Slowest relaxation of a stirred mixture of 4 species

N particles react by
2A ⇌ 2B, k = 3 forward, 12 back
A + C ⇌ A + D, k = 6 forward, 3 back
A + C ⇌ B + C, k = 1 forward, 2 back
A + D ⇌ B + D, k = 1 forward, 2 back
2C ⇌ C + D, k = 6 forward, 3 back
at rates k·nn′/N, or k·n(n − 1)/N for like reactants. Bound the master equation's least nonzero decay rate Δ, over all compositions, as N → ∞.

All bounds are rounded outwards (lower ones down, upper ones up). The percentage width comes from the printed bounds.

Write dp/dt = −Hp/N. Detailed balance holds at A:B:C:D = 2:1:1:2, so H is similar to a sum of positive terms hᵢⱼ, one for each pair of particles. It conserves n(C) + n(D). Two particles: H = [[6,−24], [−6,24]] on AA,BB; H = [[7,−3,−2,0], [−6,4,0,−2], [−1,0,2,0], [0,−1,0,2]] on AC,AD,BC,BD; H = [[12,−3], [−12,3]] on CC,CD; and H = 0 on any other pair. So a pair term has norm 30.

Upper bounds. The fractions obey a′ = −6a² − ac − ad + 24b² + 2bc + 2bd, b′ = 6a² + ac + ad − 24b² − 2bc − 2bd, c′ = −6ac + 3ad − 6c² + 3cd, d′ = 6ac − 3ad + 6c² − 3cd. Near an equilibrium, linear observables are eigenfunctions up to an error of order 1/√N, so each nonzero eigenvalue x of the linearized dynamics is at least Δ. Among the species present, its matrix is minus the Jacobian. For absent species it is instead minus the rate matrix of one such particle in that background, which counts as lost when a reaction leaves two of them. A search for equilibria with low x gave these examples. By composition A:B:C:D,
0:0:0:1 has [[4,−2,0,0], [−1,2,0,0], [0,0,3,0], [0,0,0,0]], x(x − 3)(x² − 6x + 6) = 0, so Δ ≤ 3 − √3 ≤ 1.268.
2:1:0:0 has [[8,−16,0,0], [−8,16,0,0], [0,0,4,−2], [0,0,−4,2]], x²(x − 6)(x − 24) = 0, so Δ ≤ 6.
0:0:1:2 has [[1,−2,0,0], [−1,2,0,0], [0,0,2,−1], [0,0,−2,1]], x²(x − 3)² = 0, so Δ ≤ 3.
2:1:6:12 has [[14,−28,0,0], [−14,28,0,0], [0,0,16,−8], [0,0,−16,8]]/7, x²(7x − 24)(x − 6) = 0, so Δ ≤ 24/7.
2:1:1:2 has [[9,−18,0,0], [−9,18,0,0], [0,0,6,−3], [0,0,−6,3]]/2, x²(2x − 9)(2x − 27) = 0, so Δ ≤ 9/2.
2:1:2:4 has [[10,−20,0,0], [−10,20,0,0], [0,0,8,−4], [0,0,−8,4]]/3, x²(x − 4)(x − 10) = 0, so Δ ≤ 4.

Lower bounds. H² sums products of pair terms that coincide (≥ 0), share one particle (T) or are disjoint (R ≥ 0). If T + tR ≥ κH for n particles and some fixed t, averaging over the n-subsets of N particles gives T + tR(n − 3)/(N − 3) ≥ κH(N − 2)/(n − 2). For large N the left side is at most H², so Δ ≥ κ/(n − 2). For n = 3, κ is the least generalized eigenvalue away from the zero mode. On the classes of connected states on which H acts:
AAA,ABB: H = [[18,−24], [−18,24]], T = [[216,−288], [−216,288]], κ = 12
AAB,BBB: H = [[6,−72], [−6,72]], T = [[288,−3456], [−288,3456]], κ = 48
AAC,AAD,ABC,ABD,BBC,BBD: H = [[20,−6,−2,0,−24,0], [−12,14,0,−2,0,−24], [−2,0,9,−3,−4,0], [0,−2,−6,6,0,−4], [−6,0,−1,0,28,0], [0,−6,0,−1,0,28]], T = [[302,−138,−16,12,−424,144], [−276,164,24,−4,288,−280], [−16,12,32,−12,−64,0], [24,−4,−24,20,0,−64], [−106,36,−16,0,200,0], [72,−70,0,−16,0,200]], (10κ² − 87κ + 72)(31κ³ − 648κ² + 1584κ + 3672) = 0, κ = −1.428
ACC,ACD,ADD,BCC,BCD,BDD: H = [[26,−6,0,−4,0,0], [−24,14,−6,0,−4,0], [0,−6,8,0,0,−4], [−2,0,0,16,−3,0], [0,−2,0,−12,7,0], [0,0,−2,0,0,4]], T = [[510,−162,36,−132,30,0], [−648,234,−66,120,−54,12], [144,−66,36,0,12,−24], [−66,15,0,108,−24,0], [60,−27,6,−96,36,0], [0,6,−12,0,0,12]], (κ − 3)(20κ⁴ − 642κ³ + 4842κ² − 9153κ − 5670) = 0, κ = −0.4862
CCC,CCD,CDD: H = [[36,−6,0], [−36,18,−6], [0,−12,6]], T = [[972,−234,36], [−1404,342,−54], [432,−108,18]], κ² − 30κ + 9 = 0, κ = 15 − 6√6
That proves nothing.
For n = 4, t = 1, κ is the least generalized eigenvalue away from the zero mode. On the classes of connected states on which H acts:
AAAA,AABB,BBBB: H = [[36,−24,0], [−36,30,−144], [0,−6,144]], T + R = [[1080,−864,3456], [−1296,1728,−20736], [216,−864,17280]], κ² − 150κ + 3456 = 0, κ = 75 − 3√241
AAAB,ABBB: H = [[18,−72], [−18,72]], T + R = [[1080,−4320], [−1080,4320]], κ = 60
the 8 states connected to AAAC: κ = 4.402
the 9 states connected to AACC: κ = 0.6745
the 8 states connected to ACCC: κ = −0.2902
CCCC,CCCD,CCDD,CDDD: H = [[72,−9,0,0], [−72,45,−12,0], [0,−36,24,−9], [0,0,−12,9]], T + R = [[4752,−918,108,0], [−7344,2430,−648,108], [2592,−1944,756,−162], [0,432,−216,54]], (κ − 30)(κ² − 75κ + 54) = 0, κ = (75 − 3√601)/2
That proves nothing.

Lower bounds on Δ as n grows. Knabe's version uses only the n-particle gap ε and the pair term's norm, and the other columns are κ/(n − 2):
n | largest matrix | gap ε of H ≥ | Knabe (ε − 30)/(n − 2) | t = 0 | t = 1 | t = 100 | seconds
3 | 6 | 3.133 | none | fails (≈ −1.4) | fails (≈ −1.4) | fails (≈ −1.4) | 0.02
4 | 9 | 4.297 | none | fails (≈ −0.20) | fails (≈ −0.15) | 0.0959 | 0.04
5 | 12 | 5.367 | none | fails (≈ −0.045) | 0.0619 | 0.475 | 0.08
7 | 20 | 7.453 | none | 0.121 | 0.324 | 0.913 | 0.1
10 | 36 | 10.72 | none | 0.240 | 0.573 | 1.16 | 0.1
15 | 72 | 16.71 | none | 0.303 | 0.835 | 1.252 | 0.3
25 | 182 | 29.47 | none | 0.303 | 1.06 | 1.2646 | 2

So 1.2646 ≤ Δ ≤ 1.268, a width of 0.27% of the upper bound. A worst state (uncertified) at n = 25, t = 100 has mean composition 1:3:≈0:96%, against 0:0:0:100% for the best equilibrium above.